Exactly solvable pieces for the spin-1/2 Heisenberg model on a 2/7-depleted triangular lattice, J = (1/2, 3/4, 1, 1/4)

Spins 1/2 sit on an infinite triangular lattice with 2/7 of its sites removed. Its 2D cell has five sites (A1, A2, B, C1, C2), and C2(−1,0) is C2 shifted by (−1,0) cells. Each cell's nine bonds form four symmetry classes:
class 1, J₁ = 1/2: C1–C2, C1–C2(−1,0) (making chains)
class 2, J₂ = 3/4: A1–B, A1–B(−1,0), A2–B, A2–B(−1,0) (making one-dimensional strands)
class 3, J₃ = 1: A1–C1, A2–C2(0,−1) (making dimers)
class 4, J₄ = 1/4: A1–A2 (making dimers)
H = Σ J Sᵢ·Sⱼ counts each bond once, with ħ = 1. Bound the ground-state energy per site, e.

Decimal bounds are rounded outwards (lower ones down, upper ones up). Gaps and percentages come from the printed numbers.

Let cₖ be the mean of ⟨S·S⟩ over class k. The classes have 2/5, 4/5, 2/5 and 1/5 bonds per site, so e = (1/5)c₁ + (3/5)c₂ + (2/5)c₃ + (1/20)c₄. An operator inequality on a small piece, averaged over its symmetry copies, constrains c₁, c₂, c₃ and c₄ in any state. Minimizing e under such constraints gives a lower bound. A piece's sites are numbered as listed, and a sum of spins shares its letter with its quantum number.

Single bonds allow −3/4 ≤ c₁, c₂, c₃, c₄ ≤ 1/4, so e ≥ −15/16, with the optimum c = (−3/4, −3/4, −3/4, −3/4).

Stars.
(a) On the three-arm star {A1, B, C1, B(−1,0)}, K = S₂+S₃+S₄ and T = S₁+K give S₁·K = (1/2)T(T+1) − (1/2)K(K+1) − 3/8, with minimum −5/4 at (K, T) = (3/2, 1) (next −3/4 at (1/2, 0), then 1/4 at (1/2, 1)). Its bonds 1–2, 1–4 (class 2) and 1–3 (class 3) give 2c₂ + c₃ ≥ −5/4, which the last optimum's −9/4 violates.
(b) The three-arm star {C1, A1, C2, C2(−1,0)} has the levels of (a). Its bonds 1–3, 1–4 (class 1) and 1–2 (class 3) give 2c₁ + c₃ ≥ −5/4, which the last optimum's −9/4 violates.
(c) On the four-arm star {A1, A2, B, C1, B(−1,0)}, K = S₂+S₃+S₄+S₅ and T = S₁+K give S₁·K = (1/2)T(T+1) − (1/2)K(K+1) − 3/8, with minimum −3/2 at (K, T) = (2, 3/2) (next −1 at (1, 1/2), then 0 at (0, 1/2)). Its bonds 1–3, 1–5 (class 2), 1–4 (class 3) and 1–2 (class 4) give 2c₂ + c₃ + c₄ ≥ −3/2, which the last optimum's −3 violates.
By (a), (b) and (c), e = (1/4)(2c₂ + c₃) + (1/10)(2c₁ + c₃) + (1/20)(2c₂ + c₃ + c₄) ≥ −5/16 − 1/8 − 3/40 = −41/80, now at c = (−3/8, −3/8, −1/2, −1/4).

Simplices.
(d) On the triangle {A1, A2, B}, T = S₁+S₂+S₃ gives S₁·S₂ + S₁·S₃ + S₂·S₃ = (1/2)T(T+1) − 9/8, with minimum −3/4 at T = 1/2 (next 3/4 at 3/2). Its bonds 1–3, 2–3 (class 2) and 1–2 (class 4) give 2c₂ + c₄ ≥ −3/4, which the last optimum's −1 violates.
They gain nothing, as c = (−1/4, −1/4, −3/4, −1/4) has the same energy and satisfies the earlier ones and the one inequality kept for these pieces.

Complete multipartite pieces gain nothing, as c = (−1/4, −1/4, −3/4, −1/4) still satisfies the one inequality kept for these pieces: 4c₂ ≥ −2, from equal weights on the square {A1, A2, B, B(−1,0)} (opposite corners first).

Pieces with weighted inner bonds.
(e) On the 5-site piece {A1, C1, A2, B, B(−1,0)}, K = S₄+S₅, L = S₃+K, M = S₂+L and T = S₁+M give 3S₁·M + S₃·K = (3/2)T(T+1) − (3/2)M(M+1) + (1/2)L(L+1) − (1/2)K(K+1) − 3/2, with minimum −4 at (K, L, M, T) = (1, 1/2, 1, 1/2) and (1, 3/2, 2, 3/2) (next −3 at (0, 1/2, 1, 1/2)). Its bonds 1–4, 1–5, 3–4, 3–5 (class 2), 1–2 (class 3) and 1–3 (class 4), counted with their weights, give 8c₂ + 3c₃ + 3c₄ ≥ −4, which the last optimum's −5 violates.
By c₃ ≥ −3/4, (a), (b) and (e), e = (1/60)c₃ + (7/30)(2c₂ + c₃) + (1/10)(2c₁ + c₃) + (1/60)(8c₂ + 3c₃ + 3c₄) ≥ −1/80 − 7/24 − 1/8 − 1/15 = −119/240, now at c = (−1/4, −1/4, −3/4, 1/12).

Trial states give upper bounds.
Put B and C1 down and A1, A2 and C2 up, reversing with each step along the second axis. Then 2 of 2, 4 of 4, 2 of 2 and 0 of 1 bonds are antiparallel, so c = (−1/4, −1/4, −1/4, 1/4) and e ≤ −23/80 = −0.2875.
On each antiparallel bond, with i up and j down, now apply exp(−2iθ SˣᵢSʸⱼ), and write s = sin θ, u = cos θ. These gates commute, and a partner of spin S shortens a site's mean spin by u^(2S). Summing 2S over a site's partners gives m = 3 (A1, A2, C1, C2) and 4 (B). With g = uᵐ⁻¹, a gated bond's ⟨S·S⟩ is multiplied by gᵢgⱼ + s(gᵢ + gⱼ), and any other's by u^(2S) for each partner that its ends don't share:
  c₁ = −(1/4)u⁴ − (1/2)su²
  c₂ = −(1/4)u⁵ − (1/4)su² − (1/4)su³
  c₃ = −(1/4)u⁴ − (1/2)su²
  c₄ = (1/4)u²
At s = 0.33, c ≈ (−0.3455, −0.3303, −0.3455, 0.2228) and e ≤ −0.3943.
Or isolate the braced square {B, B(−1,0), A1, A2}, the bond {C1, C2(−1,0)} and the bonds {C2, A2(0,1)} and {A1(0,1), C1(0,1)}, repeated by (2,0) and (1,−1). Rotation-averaged ground states make all other bonds vanish. On {B, B(−1,0), A1, A2}, K = S₁+S₂, L = S₃+S₄ and T = K+L give (3/4)K·L + (1/4)S₃·S₄ = (3/8)T(T+1) − (1/4)L(L+1) − (3/8)K(K+1) − 3/16, with minimum −23/16 at (K, L, T) = (1, 1, 0). So e ≤ (−23/16 − 3/8 − 2 × 3/4)/10 = −53/160 = −0.33125.

Each row keeps the pieces above it, except in the last column. Gaps run from the exact fractions above to the −0.3943 of the gated state, relative to its magnitude.
pieces added | inequalities kept for these pieces (the strongest for each left side) | e ≥ | gap | e ≥ from these and single bonds
single bonds | 8 | −0.9375 | 138% | −0.9375
stars | 11 | −0.5125 | 30% | −0.5125
simplices | 1 | −0.5125 | 30% | −0.7375
complete multipartite pieces | 1 | −0.5125 | 30% | −0.7875
pieces with weighted inner bonds | 16 | −0.4959 | 26% | −0.6250
The last column also rests on:
  for simplices, e = (1/5)c₁ + (2/5)c₃ + (1/4)(−c₄) + (3/10)(2c₂ + c₄) ≥ −3/20 − 3/10 − 1/16 − 9/40 = −59/80
  for complete multipartite pieces, e = (1/5)c₁ + (2/5)c₃ + (1/20)c₄ + (3/20)(4c₂) ≥ −3/20 − 3/10 − 3/80 − 3/10 = −63/80
  for pieces with weighted inner bonds, e = (1/5)c₁ + (7/40)c₃ + (7/40)(−c₄) + (3/40)(8c₂ + 3c₃ + 3c₄) ≥ −3/20 − 21/160 − 7/160 − 3/10 = −5/8
Of the inequalities kept in all rows together, 23 aren't printed above, as no bound in the table needs them.

So −0.4959 ≤ e ≤ −0.3943. The gated state leaves slack 0.4045 in c₃ ≥ −3/4, 0.2439 in (a), 0.2135 in (b) and 0.9895 in (e). Multiplied by 1/60, 7/30, 1/10 and 1/60, that is 7%, 56%, 21% and 16% of the gap of 0.1016. With e ≤ −0.3943, single bonds and the lettered inequalities force c₁ ≥ −0.656; −0.500 ≤ c₂ ≤ −0.032; c₃ ≤ 0.061; c₄ ≥ −0.497.

Varying J₁ alone also uses:
  8c₂ + 2c₄ ≥ −5/2, from weights 2 (1–2, 1–3, 1–4, 1–5) and 1 (2–3, 4–5) on the bow tie {B, A1, A2, A1(1,0), A2(1,0)}
The bound is then a broken line:
J₁ | optimal c | e ≥
0 to 7/12 | (−1/4, −1/4, −3/4, 1/12) | −107/240 − (1/10)J₁
7/12 to 1 | (−7/20, −7/20, −11/20, 3/20) | −169/400 − (7/50)J₁
1 to 2 | (−3/8, −3/8, −1/2, 1/4) | −33/80 − (3/20)J₁